Frustrating spins 1/2 on a ring of 4 linked triangles

All 12 sites have spin s = 1/2. H = Σ J Sᵢ·Sⱼ over 16 bonds:
J = 2 on 1–2, 2–3, 4–5, 5–6, 7–8, 8–9, 10–11, 11–12
J = −1 on 1–12, 3–4, 6–7, 9–10
J = x on 1–3, 4–6, 7–9, 10–12
As x rises from 0, bound the first point x* at which the ground state's total spin changes.

Bounds are rounded outwards (lower ones down, upper ones up), and the intercepts and slopes of the states' lines are rounded up. Percentages come from the printed bounds.

Write H = A + xB. For x ≤ 0, Lieb–Mattis applies to the sublattices {1,3,4,6,7,9,10,12} and {2,5,8,11}, of spins 8×1/2 = 4 and 4×1/2 = 2, so S = 2. Let E be the lowest energy with S = 2, and F that of the other 6 sectors. Certified diagonalization (<0.1 s) gives, at x = 0:
S | multiplets | energy ≥ | slope ⟨B⟩ ≤
0 | 132 | −8.215 | 0.924
1 | 297 | −8.210 | 0.929
2 | 275 | −8.548 | 0.994
3 | 154 | −5.782 | 0.996
4 | 54 | −2.939 | 0.997
5 | 11 | −0.001 | 1.001
The one sector left out has energy ≥ 2.999.

Split B into solvable pieces:
  S₁·S₃ ≥ −(1/2)×(1/2 + 1) = −0.75; likewise S₄·S₆, S₇·S₉ and S₁₀·S₁₂
So B ≥ −4×0.75 = −3. By Weyl, F ≥ −8.215 − 3x while E's state at x = 0 gives E ≤ −8.547 + 0.994x, so x* ≥ 0.332/3.994 ≥ 0.0831.

E and F are concave, so they lie above their chords and below their states' lines ⟨A⟩ + x⟨B⟩. The spin holds while one of E's lines is under F's chords, and has changed once one of F's lines is under E's chords. A coarse scan first finds the spin changed at x = 2, so start there.
x = 2: E ≥ −6.629 with line −7.428 + 0.4x, and F ≥ −6.844 (S = 0) with line −6.339 − 0.251x.
  −8.547 + 0.994x minus F's chord is −0.332 at 0 and 0.285 at 2, so x* ≥ 2×0.332/0.617 ≥ 1.07.
  −6.339 − 0.251x minus E's chord is 2.209 at 0 and −0.212 at 2, so x* ≤ 2×2.209/2.421 ≤ 1.83.
x = 1.5: E ≥ −7.066 with line −8.52 + 0.97x, and F ≥ −6.982 (S = 0) with line −7.857 + 0.585x.
  [0, 1.5] is safe: at worst, at 1.5, −7.065 < −6.982.
  −8.52 + 0.97x minus F's chord is −0.083 at 1.5 and 0.264 at 2, so x* ≥ 1.5 + 0.5×0.083/0.347 ≥ 1.61.
  −7.857 + 0.585x minus E's chord is 0.0865 at 1.5 and −0.058 at 2, so x* ≤ 1.5 + 0.5×0.0865/0.1445 ≤ 1.80.
x = 1.7: E ≥ −6.875 with line −8.477 + 0.944x, and F ≥ −6.883 (S = 0) with line −7.547 + 0.392x.
  −8.477 + 0.944x minus F's chord is −0.079 at 1.5 and 0.0108 at 1.7, so x* ≥ 1.5 + 0.2×0.079/0.0898 ≥ 1.675.
  −7.547 + 0.392x minus E's chord is 0.107 at 1.5 and −0.0056 at 1.7, so x* ≤ 1.5 + 0.2×0.107/0.1126 ≤ 1.691.
x = 1.68: E ≥ −6.8932 with line −8.4848 + 0.9475x, and F ≥ −6.8902 (S = 0) with line −7.5883 + 0.4156x.
  [1.5, 1.68] is safe: at worst, at 1.68, −6.893 < −6.891.
  −8.4848 + 0.9475x minus F's chord is −0.0028 at 1.68 and 0.00895 at 1.7, so x* ≥ 1.68 + 0.02×0.0028/0.01175 ≥ 1.6847.
  −7.5883 + 0.4156x minus E's chord is 0.003108 at 1.68 and −0.00678 at 1.7, so x* ≤ 1.68 + 0.02×0.003108/0.009888 ≤ 1.6863.

So 1.6847 ≤ x* ≤ 1.6863. The width is 0.095% of the lower end, and Weyl's bound reached 4.9% of that end. To first order in x, S = 0 would cross at (−8.215 + 8.548)/(0.994 − 0.924) ≈ 4.76. Classical spins start to cant near 1.00. Further diagonalization finds a ground state with S = 0 at x = 1.69, 2, 3, 5 and 10.